Frustrated O(3) quantum rotors on the triangular lattice

Each site of the infinite triangular lattice has a unit vector n with 3 components, whose squared angular momentum L² has levels l(l + 1). A site has 6 neighbours.
H = ½ Σ L_i² + (1/3) Σ_⟨ij⟩ n_i·n_j.
Bound the ground-state energy per site, e.

Bounds are rounded outwards (lower ones down, upper ones up). Gaps come from the printed bounds.

Write the coupling as −n·γn, where the matrix γ has −1/6 on bonds. Since (Σ n)² ≥ 0 on each triangle, −1 ≤ γ ≤ 1/2, and dropping L² gives e ≥ −1/2. Next give each bond the share |γ_ij| of its ends' kinetic energy. Its ground state is rotation invariant, and there it is |γ_ij| times the pendulum L² − 2 cos θ, with cos θ = −n_i·n_j, which is tridiagonal on the zonal harmonics C_l, since cos θ C_l = ((l + 1)C_(l+1) + l C_(l−1))/(2l + 1). Its off-diagonal entries are negative, so putting any positive numbers in place of the C_l bounds it by the least ratio of a row's value to its C_l. Successive ratios C_l/C_(l−1) = 0.279, 0.124, 0.0751, 1, 1, … give at least −0.5581. The shares add up to ½ per site, so e ≥ −0.280.

Completing a square gives L_i² ≥ div F_i − F_i² for any tangent field F_i. For a matrix B = b(γ), let F_i be the part of (Bn)_i tangent to the sphere, and s = n_i·(Bn)_i. Then L_i² ≥ 2(B_ii − s) + s² − (Bn)_i², and s² − 2s ≥ −1. What is left of H is a quadratic form in unit vectors, which its extreme eigenvalue bounds, so
e ≥ tr b − 1/2 − ½ max(b² + 2γ),
with the trace taken per site and the maximum over −1 ≤ γ ≤ 1/2. Closed walks give tr γ² = 6/6² = 1/6, tr γ³ = −12/6³ = −1/18, tr γ⁴ = 90/6⁴, tr γ⁵ = −360/6⁵ and tr γ⁶ = 2040/6⁶, while tr γ = 0.
b = 1.174 − 0.736γ has tr b = 1.174 and b² + 2γ = 1.378276 + 0.271872γ + 0.541696γ² ≤ 1.6497, so e ≥ −0.151.
b = 1.196 − 0.886γ − 0.301γ² has tr b ≈ 1.14583 and b² + 2γ = 1.430416 − 0.119312γ + 0.065004γ² + 0.533372γ³ + 0.090601γ⁴ ≤ 1.4594, so e ≥ −0.084.
b = 1.183 − 0.859γ − 0.387γ² − 0.189γ³ has tr b = 1.129 and b² + 2γ = 1.399489 − 0.032394γ − 0.177761γ² + 0.217692γ³ + 0.474471γ⁴ + 0.146286γ⁵ + 0.035721γ⁶ ≤ 1.4009, so e ≥ −0.072.
The spherical model's b = √(1.328 − 2γ) has tr b ≥ 1.1001 by Gauss quadrature, so e ≥ −0.064.

From above, independent rotors with |ψ|² = exp(κ cos θ), about axes that sum to zero on each triangle, have ⟨cos θ⟩ = m(κ) = coth κ − 1/κ and energy ¼κm − ½m². No κ that was tried goes below 0. Let |ψ|² be the distribution of the directions of Gaussian vectors, each component with covariance R = (1 + 0.98 − 2γ)^(−1/2). Their correlation ρ ≤ −0.0743 across bonds gives ⟨n_i·n_j⟩ = (8/(3π))ρ ₂F₁(½, ½; 5/2; ρ²) ≤ −0.0631. The kinetic energy is ⅛ of the Fisher information under rotations, which forgetting the lengths can't raise. So it is at most ¾(R_ii (R⁻¹)_ii − 1) ≤ 0.0292, and e ≤ 0.0292 − 0.0631 ≤ −0.033.

The table collects the lower bounds, by the degree of b. Gaps to −0.033 are relative to the best trial state's |e|, 0.033.
method | e ≥ | gap | seconds
single bonds | −0.280 | 748% | –
degree 1 | −0.151 | 358% | 0.006
degree 2 | −0.084 | 155% | 0.009
degree 3 | −0.072 | 118% | 0.02
degree 5 | −0.065 | 97% | 0.02
degree 8 | −0.064 | 94% | 0.05
square root | −0.064 | 94% | 0.1
So −0.064 ≤ e ≤ −0.033. Second-order perturbation theory gives −(3 × 1/9)/6 ≈ −0.056, which isn't excluded.

With N components, the coupling scaled as N(N − 1), and the better lower bound's gap relative to the size of the upper bound:
N | factor | e ≥ (bonds) | e ≥ (square root) | e ≤ | state | gap
2 | 1/3 | −0.0957 | −0.0266 | −0.0098 | Gaussian | 171%
5 | 10/3 | −0.907 | −0.185 | −0.127 | Gaussian | 46%
9 | 12 | −3.204 | −0.609 | −0.498 | Gaussian | 22%
16 | 40 | −10.563 | −1.941 | −1.736 | Gaussian | 12%
32 | 496/3 | −43.35 | −7.81 | −7.38 | Gaussian | 5.8%